Low levels of a sum of two powers, bounded by tangent power laws

In the continuum in three dimensions, H = −∇² + V(r) (ħ = 1, mass ½), with V(r) = r⁴ + √r. A level (n,ℓ) has n radial nodes and angular momentum ℓ. Bound (0,0), (0,1), (1,0), (0,2), (1,1), (0,3), (1,2), (2,1) and (1,3), with errors relative to each level's kinetic energy.

Bounds are rounded outwards (lower ones down, upper ones up). Errors and gaps come from the printed numbers.

Here V′ = 0.5/√r + 4r³ is positive, and V″ = 12r² − 0.25/r^(3/2). If V is a convex function of h(r), each tangent c + a h lies below V and bounds every level from below, by min–max. Concavity gives upper bounds. Any contact radius t is valid. The tables round the best t, and give the tangent's a and c, the level in the potential a h, and the bound that results. Errors are measured from the middle of the node count's intervals, in the last table.

For h = −1/r, rV″ + 2V′ = 0.75/√r + 20r³ is positive, so V is convex in h. Then a = 0.5t^(3/2) + 4t⁵ and c = 1.5√t + 5t⁴. The Coulomb levels give E ≥ c − 0.25a²/N², with N = n + ℓ + 1. This is best where t³V′ = 0.5t^(5/2) + 4t⁶ equals 2N².
level | N | t | a | c | level of a h | lower | error
(0,0) | 1 | 0.86 | 2.280 | 4.126 | −1.300 | 2.82 | 73%
(0,1) | 2 | 1.11 | 7.325 | 9.171 | −3.353 | 5.81 | 48%
(1,0) | 2 | 1.11 | 7.325 | 9.171 | −3.353 | 5.81 | 87%
(0,2) | 3 | 1.27 | 13.931 | 14.698 | −5.391 | 9.30 | 36%
(1,1) | 3 | 1.27 | 13.93 | 14.70 | −5.39 | 9.3 | 72%
(0,3) | 4 | 1.41 | 23.13 | 21.54 | −8.36 | 13.1 | 30%
(1,2) | 4 | 1.41 | 23.13 | 21.54 | −8.36 | 13.1 | 63%
(2,1) | 4 | 1.41 | 23.13 | 21.54 | −8.36 | 13.1 | 81%
(1,3) | 5 | 1.52 | 33.39 | 28.54 | −11.15 | 17.3 | 55%

For h = √r, rV″ + V′/2 = 14r³ is positive, so V is convex in h. Then a = 1 + 8t^(7/2) and c = −7t⁴. By scaling, E ≥ c + ε a^(4/5), where ε is a node-count bound for −∇² + √r.
level | ε | t | a | c | level of a h | lower | error
(0,0) | 1.8333 | 0.95 | 7.68533 | −5.702 | 9.371 | 3.66 | 40%
(0,1) | 2.3004 | 1.16 | 14.4491 | −12.6745 | 19.4839 | 6.80 | 28%
(1,0) | 2.5506 | 1.27 | 19.467 | −18.210 | 27.421 | 9.21 | 44%
(0,2) | 2.6575 | 1.32 | 22.1397 | −21.252 | 31.667 | 10.41 | 21%
(1,1) | 2.8543 | 1.4 | 26.97 | −26.89 | 39.83 | 12.9 | 39%
(0,3) | 2.9544 | 1.44 | 29.665 | −30.10 | 44.49 | 14.3 | 18%
(1,2) | 3.1203 | 1.51 | 34.85 | −36.39 | 53.45 | 17.0 | 34%
(2,1) | 3.2858 | 1.58 | 40.66 | −43.62 | 63.68 | 20.0 | 42%
(1,3) | 3.3575 | 1.6 | 42.45 | −45.88 | 67.35 | 21.4 | 31%

For h = r⁴, rV″ − 3V′ = −1.75/√r is negative, so V is concave in h. Then a = 0.125/t^(7/2) + 1 and c = 0.875√t. By scaling, E ≤ c + ε a^(1/3), where ε is a node-count bound for −∇² + r⁴.
level | ε | t | a | c | level of a h | upper | error
(0,0) | 3.7997 | 1.04 | 1.109 | 0.892 | 3.933 | 4.83 | 4.4%
(0,1) | 7.1085 | 1.23 | 1.06057 | 0.9704 | 7.2492 | 8.220 | 1.6%
(1,0) | 11.645 | 1.39 | 1.0395 | 1.032 | 11.796 | 12.83 | 2.2%
(0,2) | 10.843 | 1.37 | 1.04153 | 1.0242 | 10.9911 | 12.016 | 0.80%
(1,1) | 16.033 | 1.51 | 1.0295 | 1.075 | 16.189 | 17.27 | 1.4%
(0,3) | 14.924 | 1.49 | 1.030957 | 1.0681 | 15.0764 | 16.145 | 0.48%
(1,2) | 20.644 | 1.61 | 1.0236 | 1.110 | 20.805 | 21.92 | 0.90%
(2,1) | 26.351 | 1.72 | 1.01873 | 1.148 | 26.515 | 27.67 | 1.0%
(1,3) | 25.472 | 1.7 | 1.0195 | 1.141 | 25.637 | 26.78 | 0.63%

A validated node count gives the true levels. They are shown with the gap between the best bounds above, the uncertified kinetic energy and mean radius, and the local power 1 + rV″/V′ there:
level | E between | envelope gap | ⟨T⟩ | ⟨r⟩ | power
(0,0) | 4.714 and 4.715 | 45% | 2.61 | 0.867 | 3.40
(0,1) | 8.1447 and 8.1448 | 29% | 4.83 | 1.09 | 3.70
(1,0) | 12.658 and 12.659 | 46% | 7.85 | 1.11 | 3.72
(0,2) | 11.9573 and 11.9574 | 22% | 7.32 | 1.26 | 3.82
(1,1) | 17.123 and 17.124 | 40% | 10.8 | 1.25 | 3.81
(0,3) | 16.0970 and 16.0971 | 18% | 10.0 | 1.39 | 3.87
(1,2) | 21.794 and 21.795 | 35% | 13.9 | 1.38 | 3.86
(2,1) | 27.489 and 27.490 | 43% | 17.7 | 1.39 | 3.87
(1,3) | 26.671 and 26.672 | 31% | 17.1 | 1.49 | 3.89

Of the eight steps between these levels in order of energy, the envelopes prove (0,0) < (0,1), (0,1) < (0,2) and (1,0) < (0,3). Convexity in −1/r itself (Baumgartner–Grosse–Martin) puts (1,0) above (0,1), (1,1) above (0,2), (1,2) above (0,3) and (2,1) above (1,2), in fact by 4.5, 5.2, 5.7 and 5.7.